Band bottom of a square array of quantum dots with plane group p4

A particle in the infinite continuum has H = −∇²/(4π²) + V. The cell is spanned by perpendicular vectors of length 1. With centres in fractional coordinates, V = −10 in discs of radius 0.16 centred at (0.05, 3/4), (1/4, 0.05), (3/4, 0.95) and (0.95, 1/4); and V = 0 elsewhere. Bound its least energy E₀.

Bounds are rounded outwards (lower ones down, upper ones up), and each term in a sum's upper bound is rounded up. Percentage widths come from the printed numbers.

The discs fill f = 4×π×0.16² ≈ 0.3217 of the cell. So ⟨V⟩ ≈ −3.217, its variance is σ² ≈ 21.82, and −10 ≤ E₀ ≤ −3.21. Wave vectors are listed in the reciprocal basis, so exp(2πi G·r) is periodic for integers G = (h, j), and |G|² = h² + j². The ground state is periodic, and every wave but the constant has kinetic energy t = |G|² ≥ 1. Temple's bound fails, since 1 − 10 doesn't exceed ⟨V⟩. Capping all those t at 1 lowers H to 1 + V minus the projector on the constant. So E is a lower bound if 1 + V − E is positive, with harmonic mean at least 1. At E = −9.35 that mean is 1/(0.3217/0.35 + 0.6783/10.35) ≈ 1.016.

The Fourier coefficients are V(G) = V f F S, where F = 2J₁(x)/x at x = 2π|G| × radius, and S is the mean of exp(−2πi G·r) over the centres. Let w sum |V(G)|² over a set of equivalent G, so that by Parseval the w total σ². Among the first shells, it vanishes for (1, 1). Off the constant, H ≥ t − 10, so by the Schur complement any E below −9 with Σ w/(t − 10 − E) ≤ ⟨V⟩ − E is a lower bound. Try E = −10.38, with F and w calculated from unrounded values:

G | count | t | x | F | S | w | w/(t + 0.38) ≤
(1, 0) | 4 | 1 | 1.01 | 0.879 | 0.476 | 7.231 | 5.240
(2, 0) | 4 | 4 | 2.01 | 0.573 | −0.095 | 0.124 | 0.029
(2, 1) | 4 | 5 | 2.25 | 0.488 | −0.182 | 0.325 | 0.061
(1, 2) | 4 | 5 | 2.25 | 0.488 | −0.769 | 5.841 | 1.086
(2, 2) | 4 | 8 | 2.84 | 0.278 | −0.809 | 2.092 | 0.250
(3, 0) | 4 | 9 | 3.02 | 0.221 | 0.294 | 0.174 | 0.019
(3, 1) | 4 | 10 | 3.18 | 0.170 | 0.559 | 0.373 | 0.036
(1, 3) | 4 | 10 | 3.18 | 0.170 | −0.559 | 0.373 | 0.036

The remaining 5.29, or 24% of σ², has t ≥ 13 and adds at most 0.396. The total, 7.153, is under ⟨V⟩ − E ≥ 7.163, so E₀ ≥ −10.38, which is worse than −9.35, and even than min V.

In real space, cut out a disc of radius 0.18 around each dot, with a free (Neumann) wall, which can only lower the energy. These don't overlap, and H ≥ 0 between them. At E = −8.36 the radial solution J₀(qr) has q ≈ 8.046, no node, and u′/u ≈ −6.67 at r = 0.16. The outer solution, with decay rate 18.167 and no slope at the wall, has the lower value −6.70 there. Joined, they make a positive u with Hu ≥ Eu, so E₀ ≥ −8.36, which is better than −9.35.

Now keep all waves below t = Λ, and write [g] for a function's matrix in them. Schur's bound subtracts ([V²] − [V]²)/(Λ − 10 − E) from [V]. Capping the kinetic energy at Λ replaces [V] by [1/(Λ + V − E)]⁻¹ − Λ + E, since a positive g is at least [1/g]⁻¹. Either way, E is a lower bound if t plus that matrix has no eigenvalue below E.

waves | Λ | Ritz (upper) | Schur | capped | width/(⟨V⟩ − E₀) | time
1 | 1 | −3.21 | −11.61 | −9.35 | 151% | 4 ms
9 | 4 | −5.48 | −10.64 | −8.37 | 71% | 5 ms
21 | 8 | −6.40 | −8.94 | −7.76 | 34% | 5 ms
69 | 25 | −7.20 | −7.44 | −7.39 | 4.7% | 10 ms
193 | 64 | −7.256 | −7.304 | −7.301 | 1.1% | 49 ms
593 | 193 | −7.2721 | −7.2798 | −7.2796 | 0.18% | 0.6 s

So −7.2796 ≤ E₀ ≤ −7.2721. The table's percentages take ⟨V⟩ − E₀ as 4.0551. From 69 waves on, the width falls about as Λ^−1.6. The Ritz state has kinetic energy 1.5, and 88% of its weight in the discs, which fill 32%.

Second-order perturbation theory has Σw/t ≈ 7.231 + 0.031 + 0.065 + 1.168 + 0.262 + 0.019 + 0.037 + 0.037, plus at most 0.407. Its energy, in [−12.48, −12.06], is provably too low.

At other strengths:

V scaled by | ⟨V⟩ | capped, one wave | E₀ from 193 waves
−1 | 3.22 | 0.30 | [0.618, 0.624]
0.25 | −0.80 | −1.92 | [−1.290, −1.285]
1 | −3.22 | −9.35 | [−7.301, −7.256]
4 | −12.87 | −39.33 | [−35.98, −35.79]